A sum of squares for a cluster–Ising model on a graph of five sites and six bonds

Each site has a spin ½ with Pauli matrices X, Y, Z, and a string is a product of these. Enclose the lowest eigenvalue E₀ of
  (a) H = −2X₁Z₂Z₃ − 2Z₁X₂Z₃Z₄ − Z₁Z₂X₃Z₄Z₅ − 2Z₂Z₃X₄ − Z₃X₅ − X₁X₂ − X₁X₃ − X₂X₃ − X₂X₄ − X₃X₄ − X₃X₅
  (b) H = −2X₁Z₂Z₃ − 2Z₁X₂Z₃Z₄ − 2Z₁Z₂X₃Z₄Z₅ − 2Z₂Z₃X₄ − 2Z₃X₅ − 3Z₁Z₂ − 3Z₁Z₃ − 3Z₂Z₃ − 3Z₂Z₄ − 3Z₃Z₄ − 3Z₃Z₅

Bounds are rounded outwards (lower ones down, upper ones up). Unless stated otherwise, percentages come from the rounded numbers as printed.

(a) Giving each term its own lowest eigenvalue, E₀ ≥ −14. The aim is to write the energy as a constant plus squares A†A, whose means cannot be negative. H is unchanged by the site permutation (1 4). Average the ground state over the group that this generates, and write ≃ between operators that then have equal means. Then H ≃ −4X₁Z₂Z₃ − 2Z₁X₂Z₃Z₄ − Z₁Z₂X₃Z₄Z₅ − Z₃X₅ − 2X₁X₂ − 2X₁X₃ − X₂X₃ − X₃X₅. In A†A, two strings with real coefficients leave a cross term only if they commute, and a relative factor i reverses that. Take
  A₁ = 6 − 2Z₁Z₂X₃Z₄Z₅ − 4X₃X₄ + Y₂Y₃X₄ − 2Z₁Y₂Y₄
    A₁² = 61 − 24Z₁Z₂X₃Z₄Z₅ − 48X₃X₄ + 12Y₂Y₃X₄ − 24Z₁Y₂Y₄ − 8X₂X₃X₄Z₅ ≃ 61 − 24Z₁Z₂X₃Z₄Z₅ − 48X₁X₃ + 12X₁Y₂Y₃ − 24Y₁Y₂Z₄ − 8X₁X₂X₃Z₅
  A₂ = 1 + 2X₁X₃ − 8X₂X₃ − 2iZ₁Y₃Z₄ − iX₂Y₃X₅ + X₂X₅ − 4Y₂Y₃X₄
    A₂†A₂ = 91 + 4X₁X₃ − 16X₂X₃ + 2X₂X₅ − 8Y₂Y₃X₄ − 32X₁X₂ + 4X₁X₂Z₃X₅ + 4X₁X₂X₃X₅ − 32Z₁X₂Z₃Z₄ − 16Z₃X₅ − 16X₃X₅ − 64Z₂Z₃X₄ + 4Z₁X₂Z₄X₅ + 16Z₁Y₂Y₄ + 8Z₂X₄X₅ ≃ 91 + 4X₁X₃ − 16X₂X₃ + 2X₂X₅ − 8X₁Y₂Y₃ − 32X₁X₂ + 4X₁X₂Z₃X₅ + 4X₁X₂X₃X₅ − 32Z₁X₂Z₃Z₄ − 16Z₃X₅ − 16X₃X₅ − 64X₁Z₂Z₃ + 4Z₁X₂Z₄X₅ + 16Y₁Y₂Z₄ + 8X₁Z₂X₅
  A₃ = 3Y₃ + 2X₁Y₂Z₃X₄ − 3Z₂Y₃X₄X₅ − 2iY₁Y₂Z₄ + 3iX₁Z₂X₅
    A₃†A₃ = 35 − 18Z₂X₄X₅ − 12X₁X₂X₃X₅ − 12X₂Z₃X₄X₅ − 12Z₁X₂Z₄X₅ ≃ 35 − 18X₁Z₂X₅ − 12X₁X₂X₃X₅ − 12X₁X₂Z₃X₅ − 12Z₁X₂Z₄X₅
Let W = 2A₁² + 3A₂†A₂ + A₃†A₃, and compare it with the energy term by term:
operator | coefficient in W | in 48H
X₁Z₂Z₃ | 3·(−64) = −192 | −192
Z₁X₂Z₃Z₄ | 3·(−32) = −96 | −96
Z₁Z₂X₃Z₄Z₅ | 2·(−24) = −48 | −48
Z₃X₅ | 3·(−16) = −48 | −48
X₁X₂ | 3·(−32) = −96 | −96
X₁X₃ | 2·(−48) + 3·4 = −84 | −96
X₂X₃ | 3·(−16) = −48 | −48
X₃X₅ | 3·(−16) = −48 | −48
X₁Y₂Y₃ | 2·12 + 3·(−8) = 0 | 0
Y₁Y₂Z₄ | 2·(−24) + 3·16 = 0 | 0
X₁X₂X₃Z₅ | 2·(−8) = −16 | 0
X₂X₅ | 3·2 = 6 | 0
X₁X₂Z₃X₅ | 3·4 − 12 = 0 | 0
X₁X₂X₃X₅ | 3·4 − 12 = 0 | 0
Z₁X₂Z₄X₅ | 3·4 − 12 = 0 | 0
X₁Z₂X₅ | 3·8 − 18 = 6 | 0
1 | 2·61 + 3·91 + 35 = 430 | 0
So 48H ≃ W − 430 − 12X₁X₃ + 16X₁X₂X₃Z₅ − 6X₂X₅ − 6X₁Z₂X₅. As ⟨W⟩ ≥ 0 and no string's mean exceeds 1 in size, E₀ ≥ (−430 − 12 − 16 − 6 − 6)/48 = −235/24 ≥ −9.7917.

For an upper bound, start from the state with X₁Z₂Z₃ = Z₂Z₃X₄ = Z₁X₂Z₃Z₄ = Z₃X₅ = Z₁Z₂X₃Z₄Z₅ = 1. With c = cos θ and s = sin θ, U = exp(iθG/2) has U†PU = cP + i·sPG if P anticommutes with G. Apply U in turn for
  G = Y₂Z₃, c₁ = 24/25, s₁ = −7/25
  G = X₁Y₃X₅, c₂ = 12/13, s₂ = −5/13
  G = Z₁Y₃Z₄, c₃ = 24/25, s₃ = −7/25
Only products of the fixed strings have nonzero means in the starting state, so ⟨X₁Z₂Z₃⟩ = ⟨Z₂Z₃X₄⟩ = c₁c₂ = 288/325, ⟨Z₁X₂Z₃Z₄⟩ = c₁c₃ + s₁s₂s₃ = 7243/8125, ⟨Z₁Z₂X₃Z₄Z₅⟩ = ⟨Z₃X₅⟩ = c₂c₃ = 288/325, ⟨X₁X₂⟩ = ⟨X₂X₄⟩ = −s₁c₃ + c₁s₂s₃ = 3024/8125, ⟨X₁X₃⟩ = ⟨X₃X₄⟩ = −s₂ = 5/13, ⟨X₂X₃⟩ = s₁s₂c₃ − c₁s₃ = 3024/8125, ⟨X₃X₅⟩ = 0. This gives ⟨H⟩ = −2·(288/325) − 2·(7243/8125) − 288/325 − 2·(288/325) − 288/325 − 3024/8125 − 5/13 − 3024/8125 − 3024/8125 − 5/13 = −8.9856.

Hence −9.7917 ≤ E₀ ≤ −8.9856, a gap of 9.0% of the trial energy's depth below the spectrum's mean (at 0). Numerically (uncertified) E₀ ≈ −9.1552, so the lower bound has 79% of the slack. Of the unrounded lower bound's slack in the ground state, in shares rounded to add up, the squares in turn hold 22%, 22%, 12%, and the leftover terms 44%.

(b) Term by term, E₀ ≥ −28. Average as before. Then H ≃ −4X₁Z₂Z₃ − 2Z₁X₂Z₃Z₄ − 2Z₁Z₂X₃Z₄Z₅ − 2Z₃X₅ − 6Z₁Z₂ − 6Z₁Z₃ − 3Z₂Z₃ − 3Z₃Z₅. Take
  A₁ = 4 − 2Z₃X₅ − 3Z₃Z₅
    A₁² = 29 − 16Z₃X₅ − 24Z₃Z₅
  A₂ = 9 − 2Z₁Z₂X₃Z₄Z₅ − 3Z₂Z₃ − 6Z₃Z₄ − Z₁Y₂Y₄
    A₂² = 131 − 36Z₁Z₂X₃Z₄Z₅ − 54Z₂Z₃ − 108Z₃Z₄ − 18Z₁Y₂Y₄ − 4X₂X₃X₄Z₅ + 36Z₂Z₄ ≃ 131 − 36Z₁Z₂X₃Z₄Z₅ − 54Z₂Z₃ − 108Z₁Z₃ − 18Y₁Y₂Z₄ − 4X₁X₂X₃Z₅ + 36Z₁Z₂
  A₃ = 4Z₂ − 4Z₁ + 2iY₁Z₂Z₃ + X₂Z₃Z₄
    A₃†A₃ = 37 − 32Z₁Z₂ − 16X₁Z₂Z₃ − 8Z₁X₂Z₃Z₄ + 4Y₁Y₂Z₄
Let W = 9A₁² + 4A₂² + 18A₃†A₃:
operator | in W | in 72H
X₁Z₂Z₃ | 18·(−16) = −288 | −288
Z₁X₂Z₃Z₄ | 18·(−8) = −144 | −144
Z₁Z₂X₃Z₄Z₅ | 4·(−36) = −144 | −144
Z₃X₅ | 9·(−16) = −144 | −144
Z₁Z₂ | 4·36 + 18·(−32) = −432 | −432
Z₁Z₃ | 4·(−108) = −432 | −432
Z₂Z₃ | 4·(−54) = −216 | −216
Z₃Z₅ | 9·(−24) = −216 | −216
Y₁Y₂Z₄ | 4·(−18) + 18·4 = 0 | 0
X₁X₂X₃Z₅ | 4·(−4) = −16 | 0
1 | 9·29 + 4·131 + 18·37 = 1451 | 0
So 72H ≃ W − 1451 + 16X₁X₂X₃Z₅. Thus E₀ ≥ (−1451 − 16)/72 = −163/8 = −20.375.

For an upper bound, start from the uniform mixture with Z₁Z₃ = Z₂Z₃ = Z₃Z₄ = Z₃Z₅ = 1. Apply U in turn for
  G = Y₅, c₁ = 4/5, s₁ = −3/5
  G = Z₂Y₄, c₂ = 24/25, s₂ = −7/25
  G = Y₁Z₂, c₃ = 24/25, s₃ = −7/25
  G = Z₁Y₂Z₄, c₄ = 24/25, s₄ = −7/25
Then ⟨X₁Z₂Z₃⟩ = −s₃ = 7/25, ⟨Z₁X₂Z₃Z₄⟩ = −s₄ = 7/25, ⟨Z₁Z₂X₃Z₄Z₅⟩ = 0, ⟨Z₂Z₃X₄⟩ = −s₂ = 7/25, ⟨Z₃X₅⟩ = −s₁ = 3/5, ⟨Z₁Z₂⟩ = c₃c₄ = 576/625, ⟨Z₁Z₃⟩ = c₃ = 24/25, ⟨Z₂Z₃⟩ = c₄ = 24/25, ⟨Z₂Z₄⟩ = c₂c₄ = 576/625, ⟨Z₃Z₄⟩ = c₂ = 24/25, ⟨Z₃Z₅⟩ = c₁ = 4/5. This gives ⟨H⟩ = −2·(7/25) − 2·(7/25) − 2·(7/25) − 2·(3/5) − 3·(576/625) − 3·(24/25) − 3·(24/25) − 3·(576/625) − 3·(24/25) − 3·(4/5) = −19.4496.

Hence −20.375 ≤ E₀ ≤ −19.4496, a gap of 4.8% of the trial energy's depth below the spectrum's mean (at 0). Numerically E₀ ≈ −19.7208, so the lower bound has 71% of the slack. The squares hold 8%, 33%, 32%, and the leftover terms 27%.